A particle in a polyiamond of 38 triangles

·· ·· ▼A ▲B ▼C ·· ·· ▲D ·· ·· ··
·· ▼E ▲F ▼G ▲H ·· ▲I ▼J ▲K ·· ··
·· ▲L ▼M ▲N ▼O ▲P ▼Q ▲R ▼S ▲T ▼U
▲V ▼W ▲X ▼Y ▲Z ▼a ▲b ▼c ·· ▼d ··
·· ·· ·· ▲e ▼f ▲g ▼h ▲i ▼j ·· ··
·· ·· ·· ·· ·· ▼k ·· ▼l ·· ·· ··

These equilateral triangles of side 1 are joined along their common edges. Bound the lowest eigenvalue λ₁ of the continuum −∇² with hard walls. Then enclose the next levels.

Bounds are rounded outwards (lower ones down, upper ones up), and the tabulated levels μ are rounded down. Gaps and ratios come from the printed bounds.

The area is 19√3/2, so Faber–Krahn gives λ₁ ≥ 1.104. Along the three lattice directions, chord lengths ℓ are at most (6, 5, 5) in P; (6, 5, 4) in a; (5, 5, 4) in M and Z. Each chord costs at least π²/ℓ², |∇ψ|² is 2/3 of the three squared derivatives' sum, and no triangle, listed or not, has a smaller Σ1/ℓ² than the first, so λ₁ ≥ (2π²/3)(1/36 + 1/25 + 1/25) ≥ 0.7091.

Crouzeix–Raviart functions are linear on each triangle and match only at edge midpoints. Their lowest level μ obeys μu = 16u − 4s, where s sums u over the other edges of an edge's two triangles. By Collatz–Wielandt, the largest s/u for any positive u on the 43 inner edges bounds μ from below:

edge | u | s | s/u ≤
AB | 9 | 9 + 22 = 31 | 3.445
BC | 9 | 9 + 22 = 31 | 3.445
BG | 22 | 9 + 9 + 31 + 29 = 78 | 3.546
DJ | 9 | 17 + 13 = 30 | 3.334
EF | 20 | 31 + 40 = 71 | 3.550
FG | 31 | 22 + 20 + 40 + 29 = 111 | 3.581
FM | 40 | 20 + 31 + 33 + 60 = 144 | 3.600
GH | 29 | 22 + 31 + 50 = 103 | 3.552
HO | 50 | 29 + 72 + 78 = 179 | 3.580
IJ | 17 | 9 + 39 + 13 = 61 | 3.589
IQ | 39 | 17 + 71 + 51 = 139 | 3.565
JK | 13 | 9 + 17 + 20 = 46 | 3.539
KS | 20 | 13 + 36 + 20 = 69 | 3.450
LM | 33 | 40 + 19 + 60 = 119 | 3.607
LW | 19 | 33 + 12 + 22 = 67 | 3.527
MN | 60 | 40 + 33 + 72 + 71 = 216 | 3.600
NO | 72 | 50 + 60 + 71 + 78 = 259 | 3.598
NY | 71 | 60 + 72 + 47 + 76 = 255 | 3.592
OP | 78 | 50 + 72 + 71 + 88 = 281 | 3.603
PQ | 71 | 39 + 78 + 88 + 51 = 256 | 3.606
Pa | 88 | 78 + 71 + 87 + 80 = 316 | 3.591
QR | 51 | 39 + 71 + 36 + 38 = 184 | 3.608
RS | 36 | 20 + 51 + 38 + 20 = 129 | 3.584
Rc | 38 | 51 + 36 + 50 = 137 | 3.606
ST | 20 | 20 + 36 + 8 + 8 = 72 | 3.600
TU | 8 | 20 + 8 = 28 | 3.500
Td | 8 | 20 + 8 = 28 | 3.500
VW | 12 | 19 + 22 = 41 | 3.417
WX | 22 | 19 + 12 + 47 = 78 | 3.546
XY | 47 | 71 + 22 + 76 = 169 | 3.596
YZ | 76 | 71 + 47 + 87 + 69 = 274 | 3.606
Za | 87 | 88 + 76 + 69 + 80 = 313 | 3.598
Zf | 69 | 76 + 87 + 33 + 50 = 246 | 3.566
ab | 80 | 88 + 87 + 50 + 61 = 286 | 3.575
bc | 50 | 38 + 80 + 61 = 179 | 3.580
bh | 61 | 80 + 50 + 50 + 40 = 220 | 3.607
ef | 33 | 69 + 50 = 119 | 3.607
fg | 50 | 69 + 33 + 50 + 28 = 180 | 3.600
gh | 50 | 61 + 50 + 28 + 40 = 179 | 3.580
gk | 28 | 50 + 50 = 100 | 3.572
hi | 40 | 61 + 50 + 16 + 16 = 143 | 3.575
ij | 16 | 40 + 16 = 56 | 3.500
il | 16 | 40 + 16 = 56 | 3.500

So μ ≥ 16 − 4×184/51 = 80/51, from QR. Liu's bound 1/λ₁ ≤ 1/μ + (0.1893h)² allows for what such functions miss on triangles of side h. With h = 1 it gives λ₁ ≥ 1.485. From above, take a continuous piecewise linear ψ with these values on the lattice with h = 1/2, where dots lie on the wall:

         ·   ·   ·   ·   ·       ·
           ·   1   1   ·       ·   ·
     ·   ·   ·   3   ·       ·   1   ·
       ·   3   6   6   ·   ·   3   3   ·
         ·   8  12  10   ·   6   6   3   ·   ·   ·
       ·   8  14  17  15  13  11   6   2   0   ·
     ·   5  12  17  20  19  15   8   ·   0   ·
   ·   2   6  10  15  19  17  10   ·   ·   ·
 ·   ·   ·   ·   ·  12  14  10   ·   ·   ·
               ·   4   8   8   4   1   ·
             ·   ·   ·   3   ·   1   ·
                       ·   ·   ·   ·
                         ·       ·

With Σψ² = 4838 and Σψψ′ = 12437 over neighbouring pairs, λ₁ ≤ 32(14514 − 12437)/(14514 + 12437) ≤ 2.467. On finer meshes, the same two methods give:

h | edges | μ | lower | upper | gap/upper | time
1/2 | 200 | 1.9405 | 1.907 | 2.456 | 22% | 10 ms
1/4 | 856 | 2.0667 | 2.057 | 2.267 | 9.3% | 20 ms
1/8 | 3536 | 2.1196 | 2.117 | 2.201 | 3.8% | 50 ms
1/16 | 14368 | 2.1419 | 2.141 | 2.176 | 1.6% | 1.2 s (also bounding λ₂ to λ₉)

The finest mesh also proves λ₂ ≥ ρ = 3.82. For a normalized trial state u of energy Λ < ρ and a field σ with div σ = −Λu, let η² = ∫|σ − ∇u|². Lehmann–Goerisch gives 1/λ₁ ≤ 1/Λ + ρη²/(Λ²(ρ − Λ)).

degree | triangles | η² | lower | upper Λ | gap/upper | time
2 | 152 | 0.066 | 2.05 | 2.205 | 7.0% | 20 ms
4 | 152 | 0.0173 | 2.129 | 2.1692 | 1.9% | 20 ms
2 | 336, graded | 0.0086 | 2.146 | 2.166 | 0.92% | 20 ms
4 | 520, graded | 8.0×10⁻⁵ | 2.15832 | 2.15851 | 0.0088% | 60 ms

With λ₆ ≥ 8.61 and five trial states of degree 4, the matrix form of the same bound gives:

level | Liu, h = 1/16 | lower | upper | upper over λ₁'s
2 | 3.822 | 3.83856 | 3.83881 | 1.78
3 | 4.750 | 4.78265 | 4.78332 | 2.22
4 | 6.816 | 6.8635 | 6.8656 | 3.18
5 | 7.088 | 7.1286 | 7.1306 | 3.30